The best order of 6 unequal ions in a quartic well

6 classical particles move on the x axis: 3 of kind A (charge q = 2, trap energy 0.5x⁴), 1 of kind B (charge q = 3, trap energy 0.75x⁴), 1 of kind C (charge q = 4, trap energy x⁴) and 1 of kind D (charge q = 9, trap energy 2.25x⁴). A pair at distance r adds qq′/r. Find the order in the ground state, and enclose its energy E₀.

Bounds, including the cost of other orders, are rounded outwards (lower ones down, upper ones up), and the closest rival's energy down and its slack up. Percentages come from the printed bounds.

In a fixed order each pair energy is convex in x′ − x, so it lies above its tangent at trial positions, a constant force qq′/r². The particles then decouple. With G the net force on one from the others, minimizing qx⁴/4 − Gx gives E ≥ E_trial − Σ [qx⁴/4 − Gx + ¾(G⁴/q)^(1/3)] for that whole order. Take ACBAAD at −2.194, −1.483, −0.694, −0.035, 0.555, 1.57. For each later particle, a row gives the distance, the pair energy and the force on that particle.
A₁ | 0.711, 11.2518, 15.825 | 1.5, 4, 2.667 | 2.159, 1.8527, 0.858 | 2.749, 1.4551, 0.529 | 3.764, 4.7821, 1.27
C₂ | 0.789, 15.2091, 19.276 | 1.448, 5.5249, 3.816 | 2.038, 3.9254, 1.926 | 3.053, 11.7917, 3.862
B₃ | 0.659, 9.1047, 13.816 | 1.249, 4.8038, 3.846 | 2.264, 11.9258, 5.268
A₄ | 0.59, 6.7797, 11.491 | 1.605, 11.215, 6.988
A₅ | 1.015, 17.734, 17.472
particle | G | qx³ | slack
A₁ | −21.149 | −21.122 | 1.24×10⁻⁵
C₂ | −13.055 | −13.046 | 1.47×10⁻⁶
B₃ | −0.987 | −1.003 | 2.88×10⁻⁵
A₄ | 0.011 | −9×10⁻⁵ | 0.00184
A₅ | 0.32 | 0.342 | 0.000132
D₆ | 34.86 | 34.829 | 7.20×10⁻⁶
The rows' pair energies sum to 23.3417 + 36.4511 + 25.8343 + 17.9947 + 17.734, and the trap adds 30.3142. The minimum for ACBAAD is therefore in [151.6679, 151.6700].

trial for ACBAAD | lower | upper | gap/E₀
equal spacing 0.8 from −2.4, matched to the equilibrium | 103 | 156 | 35%
equilibrium rounded to 0.1 | 148.6 | 151.8 | 2.1%
equilibrium rounded to 0.01 | 151.37 | 151.68 | 0.20%
equilibrium rounded to 0.001 | 151.6679 | 151.6700 | 0.0014%

The closest rival, ACABAD, taken at −2.194, −1.484, −0.789, −0.136, 0.548, 1.57, has the unbalanced forces 0.007, −0.021, 0.028, −0.002, −0.031, 0.046, so it can't go below its energy less its slack, 151.775 − 0.001 = 151.774. Certifying all 60 orders (up to reflection) at their equilibria, in interval arithmetic, took 0.1 s. The table has the lowest 14 and the highest two.
rank | order | spacings | E, at least
1 | ACBAAD | 0.71, 0.79, 0.66, 0.59, 1.02 | 151.6699
2 | ACABAD | 0.71, 0.70, 0.65, 0.68, 1.02 | 151.775
3 | ACBADA | 0.72, 0.81, 0.70, 1.08, 1.01 | 151.832
4 | ABCAAD | 0.64, 0.78, 0.74, 0.60, 1.02 | 151.880
5 | BCAAAD | 0.78, 0.70, 0.57, 0.58, 1.01 | 151.889
6 | ADAACB | 1.01, 1.06, 0.60, 0.73, 0.80 | 151.967
7 | ACAABD | 0.71, 0.69, 0.56, 0.67, 1.13 | 151.971
8 | ACABDA | 0.72, 0.72, 0.69, 1.19, 1.01 | 152.093
9 | AACBAD | 0.55, 0.68, 0.83, 0.69, 1.03 | 152.100
10 | ABCADA | 0.65, 0.80, 0.79, 1.09, 1.01 | 152.120
11 | CBAAAD | 0.77, 0.63, 0.56, 0.58, 1.00 | 152.141
12 | ADAABC | 1.01, 1.06, 0.60, 0.65, 0.79 | 152.162
13 | BACAAD | 0.62, 0.69, 0.73, 0.59, 1.02 | 152.186
14 | AACABD | 0.55, 0.68, 0.73, 0.69, 1.14 | 152.224
59 | AAADBC | 0.55, 0.55, 1.03, 1.18, 0.82 | 155.69
60 | AAADCB | 0.56, 0.55, 1.03, 1.28, 0.82 | 155.71
The first equilibrium's energy is at most 151.6700. So 151.6699 ≤ E₀ ≤ 151.6700, and the ground state is ACBAAD. Any inequivalent order costs at least 0.10 more, about 0.066% of E₀.